Lattice gas on the breathing pyrochlore lattice, with a hard core, V₄ and V₄′

The infinite breathing pyrochlore lattice has sites (0,0,0), (2,2,0), (2,0,2), (0,2,2), repeated with periods (5,5,0), (5,0,5) and (0,5,5), with metric R² = x² + y² + z². Each site has an occupation n = 0 or 1, and H = Σ V nᵢnⱼ, counting each pair once, with couplings labelled by symmetry class. No two particles may form a pair of class 1, 2 or 3.

class | R² | example | pairs per site
1 | 8 | (0,0,0) to (2,2,0) | 3/2
2 | 18 | (−3,−3,0) to (0,0,0) | 3/2
3 | 38 | (0,0,0) to (5,−3,2) | 6
4 | 50 | (0,0,0) to (−5,5,0) | 3
4′ | 50 | (0,0,0) to (5,5,0) | 3

Bound the least energy per site E₀ at each density θ from 0 to close packing, for (V₄, V₄′) = (5, −2), (1, −1), (−2, 1) and (8, 7).

With spatial averages θ = ⟨n⟩ and P = ⟨nᵢnⱼ⟩, the energy per site is E = 3V₄P₄ + 3V₄′P₄′. An inequality that holds in every state of a small cluster can be averaged over all the cluster's symmetry images. That makes it a linear constraint on these moments in any configuration, periodic or not. Below, a, b, c, … are the values on a cluster's sites, in order, and brackets give the classes of their pairs. Coexisting domains of two structures attain the chord between their points (θ, E). Kanamori's method proves a chord to be E₀ by writing E minus the chord as a sum of nonnegative terms.

For (5, −2), E = 15P₄ − 6P₄′. A search of periodic cells suggests these structures, with moments (θ, P₄, P₄′):
I: the empty lattice; (0, 0, 0); E = 0
II: particles only at (0,2,−8), (0,0,0), (−8,2,0), (5,5,0), (−3,7,0), (2,−5,7), (−3,0,7), (0,7,7), with periods (10,10,0), (10,−10,0), (5,0,15) (48-site cell, space group C2); (1/6, 0, 1/18); E = −1/3
III: particles only where x + y ≡ 0 mod 5 (4-site cell, space group R3m); (1/4, 1/4, 1/4); E = 9/4

On the regular tetrahedron a (0,0,0), b (−5,5,0), c (−5,0,5), d (0,5,5) [ab, ac, bc in class 4; ad, bd, cd in 4′], the integer N = a+b+c−d has ⟨N⟩ = 2θ and ⟨N²⟩ = 4θ + 6P₄ − 6P₄′, so N(N−1) ≥ 0 gives L₁ = θ + 3P₄ − 3P₄′ ≥ 0.
Chord I–II is exact, as E + 2θ = 2L₁ + 9P₄ ≥ 0.
On the 7-site cluster a (0,−3,−3), b (−3,0,−3), c (−3,−3,0), d (0,0,0), e (2,2,0), f (2,0,2), g (0,2,2) [ab, ac, ad, ae, af, bc, bd, be, bg, cd, cf, cg, de, df, dg, ef, eg, fg excluded; ag, bf, ce in 4′], N = a+b+c+d+e+f+g has ⟨N⟩ = 7θ and ⟨N²⟩ = 7θ + 6P₄′, so (N−1)(N−2) ≥ 0 gives L₂ = 1 − 7θ + 3P₄′ ≥ 0.
On a (0,−5,−5), b (5,0,−5), c (7,0,−3), d (5,2,−3), e (5,−5,0), f (7,−3,0), g (0,0,0), k (2,2,0), l (5,−3,2), m (2,0,2), add these lines, whose means follow the arrows:
  2a − (c + d + f + k + l + m) → −4θ
  be + bg + cm + dl + eg + fk → 6P₄
  −2(ab + ae + ag) → −6P₄′
Over 46 allowed states the least sum is −1, so L₃ = 1 − 4θ + 6P₄ − 6P₄′ ≥ 0.
Chord II–III is exact, as E − (31θ − 11/2) = 3L₂ + (5/2)L₃ ≥ 0.
On (0,0,0), (−5,5,0) [in class 4], L₄ = ⟨b(1−a)⟩ = θ − P₄ ≥ 0.
Also 1/4 − θ = (1/6)L₂ + (1/12)L₃ + (1/2)L₄, so III is close-packed.

So at chemical potential μ the ground state has θ = 1/6 for −2 < μ < 31. A linear program at fixed θ also bounds E₀, starting from the range that the one-site moment leaves each term alone (Fréchet's inequalities). The table gives its bound at the θ of II and III as larger clusters are admitted, and the worst gap there, relative to |E| = 9/4 of III.

θ | 1/6 | 1/4 | gap
each term alone (Fréchet) | −1 | −3/2 | 167%
plus L on ≤ 4 sites | −1/3 | −1/2 | 122%
plus L on ≤ 7 sites | −1/3 | 1 | 56%
plus L on ≤ 10 sites | −1/3 | 9/4 | 0

For (1, −1), E = 3P₄ − 3P₄′. The candidates are:
I: θ = 0, E = 0
IV: particles only at (0,0,0), (5,5,0), (−8,0,2), (−13,5,2), with periods (5,0,5), (0,10,0), (15,0,−15) (24-site cell, space group Pnn2); (1/6, 1/18, 1/9); E = −1/6
III: θ = 1/4, E = 0

Chord I–IV is exact, as E + θ = L₁ ≥ 0.
Chord IV–III is exact, as E − (2θ − 1/2) = (1/2)L₃ ≥ 0.
So θ = 1/6 for −1 < μ < 2.

For (−2, 1), E = −6P₄ + 3P₄′. The candidates are:
I: θ = 0, E = 0
V: particles only where x + y − z ≡ 4 mod 20 (8-site cell, space group R3m); (1/8, 1/8, 0); E = −3/4
III: θ = 1/4, E = −3/4

Chord I–V is exact, as E + 6θ = 6L₄ + 3P₄′ ≥ 0.
On a (−5,0,−5), b (−3,2,−5), c (0,−3,−3), d (−3,0,−3), e (−5,2,−3), f (−5,−5,0), g (−3,−3,0), k (0,0,0), l (2,2,0), m (−3,−5,2), o (−5,−3,2), p (2,0,2), r (0,2,2), add:
  −6(c + d + g + k) → −24θ
  −2(eo + er + or) − 6(af + bl + mp) → −24P₄
  3(ak + bg + dm + dp + fk + gl) + 2(ce + co + cr) → 24P₄′
Over 84 allowed states the least sum is −6, so L₅ = 1 − 4θ − 4P₄ + 4P₄′ ≥ 0.
Chord V–III is exact, as E + 3/4 = 3L₄ + (3/4)L₅ ≥ 0.
So θ = 1/8 for −6 < μ < 0.

For (8, 7), E = 24P₄ + 21P₄′. The candidates are:
I: θ = 0, E = 0
VI: particles only at (0,0,0), (−3,7,0), (−3,0,7), (0,7,7), with periods (10,0,0), (5,15,0), (5,0,15) (36-site cell, space group I-4m2); (1/9, 0, 0); E = 0
II: θ = 1/6, E = 7/6
III: θ = 1/4, E = 45/4

Chord I–VI is exact, as E = 24P₄ + 21P₄′ ≥ 0.
On a (−5,0,−5), b (−3,2,−5), c (0,5,−5), d (0,−3,−3), e (−3,0,−3), f (−5,2,−3), g (−8,5,−3), k (2,5,−3), l (0,7,−3), m (−3,−3,0), o (0,0,0), p (−8,2,0), r (2,2,0), s (−5,5,0), t (−3,7,0), u (−8,0,2), v (2,0,2), w (0,2,2), β (−3,5,2), γ (−5,7,2), ζ (−5,0,5), η (−3,2,5), κ (0,5,5), add:
  −(a + v) − 2(b + e + f + g + m + o + p + r + t + w + γ + η + κ) − 3(s + β) → −34θ
  2(sζ + uβ) + bt + cs + eβ + fl + kβ + lw + mp + mη + os + rt → 14P₄
  2(as + bp + eg + fγ + gu + gβ + lγ + oκ + pt + rη + sκ + tη + vβ + wγ + ζκ) + ac + ao + bm + ev + kv + mr → 36P₄′
  bβ + rs − (cβ + ks) → 0, in a further class 5, with R² = 58
  ms + mβ − (eζ + ou) → 0, in a further class 6, with R² = 68
  bγ + eγ + oγ + rγ + tu + tζ − (ak + al + aw + cv + fv + lv) → 0, in a further class 7, with R² = 78
  cm + gm + km + mκ − 2(du + dζ) → 0, in a further class 8, with R² = 98
Over 883 allowed states the least sum is −4, so L₆ = 2 − 17θ + 7P₄ + 18P₄′ ≥ 0.
On a cluster of 23 sites, optimized weights (not listed), checked on all 878 allowed states, give L₇ = 12 − 100θ + 44P₄ + 87P₄′ ≥ 0.
Chord VI–II is not proved: E − (21θ − 266/107) = (91/107)L₆ + (7/107)L₇ + (1623/107)P₄ ≥ 0 falls 49/321 short, at moments (14/107, 0, 4/321) for which no structure was found.
Chord II–III is exact, as E − (121θ − 19) = 15L₂ + 4L₃ ≥ 0.
At θ = 1/4 the linear program's bound, with Fréchet's inequalities always kept, drops from 45/4 to 585/131 without L₂ and 37/4 without L₃. No other single L matters there.

The searches whose results were kept took 1 s, with candidate clusters and inequalities already listed.